Bose–Bose mixture on the two-sublattice honeycomb lattice at filling 1/2 + 1/2

Each site of the infinite two-sublattice honeycomb lattice (every bond joins an A to a B) holds any number of bosons a and b, with n = n_a + n_b. An A site (1/2 of all) has 3 neighbours, and a B site has 3 neighbours.
H = −Σ_⟨ij⟩ K_ij + Σ u_i, with K_ij = a_i†a_j + b_i†b_j + h.c. and u = 10n_a(n_a − 1) + 10n_b(n_b − 1) − 10n_a n_b, to which B sites add 20n.
Bound e, the lowest energy per site at mean density ⟨n_a⟩ = 1/2 and ⟨n_b⟩ = 1/2.

Bounds and percentage ranges are rounded outwards (lower ends down, upper ends up). Gaps and other percentages come from the printed numbers.

Anderson's bound writes H as a sum of overlapping cluster Hamiltonians h, each at least its lowest level. Single bonds need no chemical potential here. Each h conserves N = Σ n, so small N can be diagonalized (levels at or near the minimum are rounded down, to certified floors). For the tail of large N, h is bounded by a sum of one-site floors, since ±K_ij ≤ n_i + n_j, and minimizing over the composition gives u ≥ (5/2)n² − 10n before the shift on B. Of the coefficients of n_a and n_b, the lower is used for n.
A bond, from A to B, has h = −K₁₂ + (1/3)u₁ + (1/3)u₂. On |0, ab⟩, |b, a⟩, |a, b⟩, |ab, 0⟩ it is [10, −1, −1, 0; −1, 20/3, 0, −1; −1, 0, 20/3, −1; 0, −1, −1, −10/3]. For N = 0…4 the lowest levels, with their (N_a, N_b), are 0, −0.147 (1, 0), −3.5324 (1, 1), −0.613 (2, 1), −0.604 (2, 2). For whole n the floor is (5/6)n² − (13/3)n ≥ 3n − 16 on A and (5/6)n² + (7/3)n ≥ 3n on B, so h ≥ 3N − 16, which is at least −1 from N = 5 on. So e ≥ 3/2 × (−3.5324) ≥ −5.299.

Trial states bound e from above. The best Gutzwiller product of one-site states that was found has n = 2 on A, and n = 0 on B. On-site energy −5 and hopping 0 give, allowing 0.001 for rounding errors, e ≤ −4.999. Products of clusters of 2 sites, holding 1/3 of the bonds, give −5.033. Those of 3 sites, holding 4/9 of the bonds, give −5.044.

In the table, a cluster's bonds first have equal weights within a class, each with its share of its ends. Then each u, n_a, n_b and bond gets its own weight. The chemical potential is optimized for every entry. Sectors up to the listed N are certified one by one, on symmetric states, which hold the lowest level by Perron–Frobenius. A star is all the bonds at one site. An asterisk means that the tail's floor is reached, so a higher N could do better. Gaps from the reweighted bounds to −5.044 are relative to T = 0.0891, the size of the hopping energy in the cluster product.
clusters | sites | N ≤ | states in the largest sector | e ≥ (equal) | e ≥ (reweighted) | gap | seconds
bonds | 2 | 18 | 100 | −5.299 | −5.299 | 286% | 0.7
pairs of adjacent bonds | 3, 3 | 16 | 1025 | −5.203 | −5.159* | 129% | 14
stars | 4, 4 | 16 | 4853 | −5.153 | −5.110* | 74% | 25

For the stars, leaving the weights of n, of u or of the bonds unoptimized gives −5.112, −5.116 or −5.112. With all weights free, also making equivalent sites agree on every P(n) up to n = 4 gives −5.104. Thus −5.104 ≤ e ≤ −5.044, and the Gutzwiller bound is too high by 50% to 118% of T.

With the hopping scaled by s, using reweighted bonds (the Gutzwiller bound stays at −4.999):
s | e ≥
1/4 | −5.019
1/2 | −5.075
3/4 | −5.169
5/4 | −5.465
3/2 | −5.668
2 | −6.175
As e is concave in s, the true hopping energy at s = 1 is at least (−6.175 + 5.044)/1 = −1.131 and at most (−5.044 + 5.019)/0.75 < −0.033.